Delsarte–Yudin bounds for 88 particles on the sphere S⁴ with the Yukawa repulsion exp(−3r)/r

N = 88 classical particles lie on the unit sphere in ℝ⁵, and r is the chord between two. The energy E sums exp(−3r)/r over all 3828 pairs, and E₀ is its minimum.

Bounds are rounded outwards (lower ones down, upper ones up). Gaps come from the printed bounds, and shares of the gap are rounded so that they add up.

Write exp(−3r)/r as f(t), with t = x·y = 1 − r²/2. The zonal polynomials of S⁴ are P₁ = t, P₂ = (5t² − 1)/4, P₃ = (7t³ − 3t)/4, P₄ = (21t⁴ − 14t² + 1)/8, P₅ = (33t⁵ − 30t³ + 5t)/8, P₆ = (429t⁶ − 495t⁴ + 135t² − 5)/64, P₇ = (715t⁷ − 1001t⁵ + 385t³ − 35t)/64, … By the addition theorem, each structure factor S_k = 1 + (1/44) Σ_pairs P_k(t) is a sum of squares. For h = Σ c_k P_k,
E = 3872 c₀ − 44 h(1) + Σ_pairs (f − h) + 44 Σ_(k≥1) c_k S_k,
so E₀ ≥ 3872 c₀ − 44 h(1) if h ≤ f and c₁, c₂, … ≥ 0.

Where should h touch f? The uniform moments are ⟨t^j⟩ = 0, 1/5, 0, 3/35, 0, 1/21, 0, 1/33, … If S₁ to S_m vanished, a particle's 87 partners would have Σ t^j = 88⟨t^j⟩ − 1 = −1, 83/5, −1, 229/35, −1, 67/21, −1, 5/3, … up to j = m. Rule m, the Gauss or Radau quadrature for these sums, puts w partners at each root t of a polynomial. As f's derivatives are nonnegative, its Hermite interpolant there is an h ≤ f. Each has c_k ≥ 0, and proves E₀ ≥ 44 Σ w f. The last column is the rule's own 1 + Σ w P_(m+1)(t), which no real configuration can make negative. All entries are calculated from the unrounded t and w.
m | polynomial | t (w) | f(t) | lower bound | S_(m+1)
1 | 87t + 1 | −0.011 (87) | 0.009860 | 37.7 | −21
2 | (t + 1)(215t − 39) | −1 (14.2), 0.181 (72.8) | 0.001239, 0.01682 | 54.6 | −22
3 | 205t² + 10t − 39 | −0.461 (42.22), 0.412 (44.78) | 0.003466, 0.03570 | 76.7 | −8.8
4 | (t + 1)(273t² − 58t − 39) | −1 (4.1), −0.286 (48.72), 0.499 (34.18) | 0.001239, 0.005070, 0.04956 | 85.6 | −8.8
5 | 238t³ + 35t² − 92t − 5 | −0.674 (18.51), −0.054 (44.6), 0.581 (23.89) | 0.002257, 0.008847, 0.07003 | 92.80 | −3.6
6 | (t + 1)(609t³ − 63t² − 203t + 9) | −1 (1.45), −0.551 (24.84), 0.044 (40.46), 0.610 (20.25) | 0.001239, 0.002883, 0.01142, 0.08007 | 94.89 | −2.2
7 | 399t⁴ + 210t³ − 196t² − 70t + 9 | −0.824 (6.24), −0.428 (26.09), 0.103 (36.05), 0.622 (18.62) | 0.001701, 0.003720, 0.01342, 0.08485 | 95.550 | 2.0
At m = 8, the rule has a root outside (−1, 1). Rule 7 has S₉ = 5.2, S₁₀ = −0.22, S₁₁ = −2.1, S₁₂ = 1.8, S₁₃ = 1.3.

For an explicit h of degree 6, round the nodes to −1, −0.6, −0.6, 0, 0, 0.6, 0.6 (doubled where h is tangent). Calculated unrounded and shown to 6 decimals, f's divided differences are
order 0: 0.001239, 0.002611, 0.002611, 0.010161, 0.010161, 0.076405, 0.076405
order 1: 0.003428, 0.005194, 0.012584, 0.026635, 0.110407, 0.351775
order 2: 0.004415, 0.012316, 0.023419, 0.13962, 0.402281
order 3: 0.007901, 0.018505, 0.096834, 0.43777
order 4: 0.010604, 0.065274, 0.284113
order 5: 0.034169, 0.182366
order 6: 0.092623
h = 0.001239 + 0.003428(t + 1) + 0.004415(t + 1)(t + 0.6) + 0.007901(t + 1)(t + 0.6)² + 0.010604(t + 1)(t + 0.6)²t + 0.034169(t + 1)(t + 0.6)²t² + 0.092623(t + 1)(t + 0.6)²t²(t − 0.6)
= 0.010161 + 0.026635t + 0.030633t² + 0.031182t³ + 0.108005t⁴ + 0.182366t⁵ + 0.092623t⁶
= 0.029956 + 0.083419 P₁ + 0.115791 P₂ + 0.112554 P₃ + 0.081858 P₄ + 0.04421 P₅ + 0.013818 P₆.
Here f − h = (t + 1)(t + 0.6)²t²(t − 0.6)² f⁽⁷⁾(ξ)/5040 ≥ 0, h(1) = 0.48161 and E₀ ≥ 94.7.

Rule 7 violates S₁₀ ≥ 0. Linear programs go further, with h ≤ f proved in interval arithmetic.
degree | k > 7 held at S_k ≈ 0 | nearest shells t (w) with w ≥ 0.01, uncertified | lower bound | next S_k ≤ −0.002 (k ≤ 24) | seconds
10 | 10 | −0.425 (25.99), 0.104 (35.96), 0.622 (18.6) | 95.555 | S₁₁ = −2.3 | 0.04
11 | 11 | −0.203 (15.06), 0.138 (30.66), 0.626 (18.14) | 95.660 | S₁₂ = −0.15 | 0.04
12 | 10, 11, 12 | −0.188 (15.06), 0.141 (30.08), 0.626 (18.11) | 95.666 | S₁₉ = −0.016 | 0.04
19 | 10, 11, 12, 19 | −0.187 (15.06), 0.141 (30.08), 0.626 (18.11) | 95.666 | – | 0.06

The best of 1000 numerical descents has, numerically, 44 kinds of site, with t from −1 to 0.709. Its verified energy gives 95.666 ≤ E₀ ≤ 96.323. Random positions average 148.81, so the correlation energy (the amount that the upper bound saves) is 52.49. Relative to the correlation energy, the gap is 112% at degree 1, 79% at 2, 37% at 3, 20% at 4, 6.7% at 5, 2.7% at 6, 1.5% at 7, 1.5% at 10, 1.3% at 11, 1.3% at 12 and 1.3% at 19.

Of the remaining gap of 0.657, Σ (f − h) supplies 65.0% (all shares are uncertified, and from unrounded values). Here the trial's pairs are assigned to the relaxed optimum's nearest shell in t:
r | partners, relaxed | partners, trial | share of gap
0.865 | 18.1 | 19.23 | 53.6%
1.310 | 30.1 | 26.18 | 9.1%
1.541 | 15.1 | 20.36 | 0.7%
1.742 | 19.4 | 19.09 | 1.4%
1.927 | 4.32 | 1.14 | 0.2%
1.996 | 0.034 | 1 | under 0.1%
The S_k supply 35.0%, with 1.7% from those that the next table leaves out. Forbidding P_k at degree 19 adds the last column to the relative gap. A 0 means zero within the solvers' tolerance.
k | c_k | relaxed S_k | trial S_k | share of gap | loss
1 | 0.0880 | 0 | 0 | 0% | 159%
2 | 0.126 | 0 | 0.00022 | 0.2% | 100%
5 | 0.0631 | 0 | 0 | 0% | 17%
6 | 0.0293 | 0 | 0.027 | 5.4% | 4.6%
7 | 0.00807 | 0 | 0 | 0% | 0.92%
8 | 0 | 2.6 | 4.4 | 0% | 0
9 | 0 | 3.8 | 0 | 0% | 0
10 | 0.00169 | 0 | 1.9 | 21.2% | 0.0099%
12 | 0.000943 | 0 | 1.0 | 6.5% | 0.0092%

No slack term can exceed the gap, so a ground state has every r ≥ 0.33 (by interval bounds on the last f − h; the trial's least is 0.763) and S₁ ≤ 0.657/(44c₁) ≤ 0.17, or |Σx| ≤ 3.9.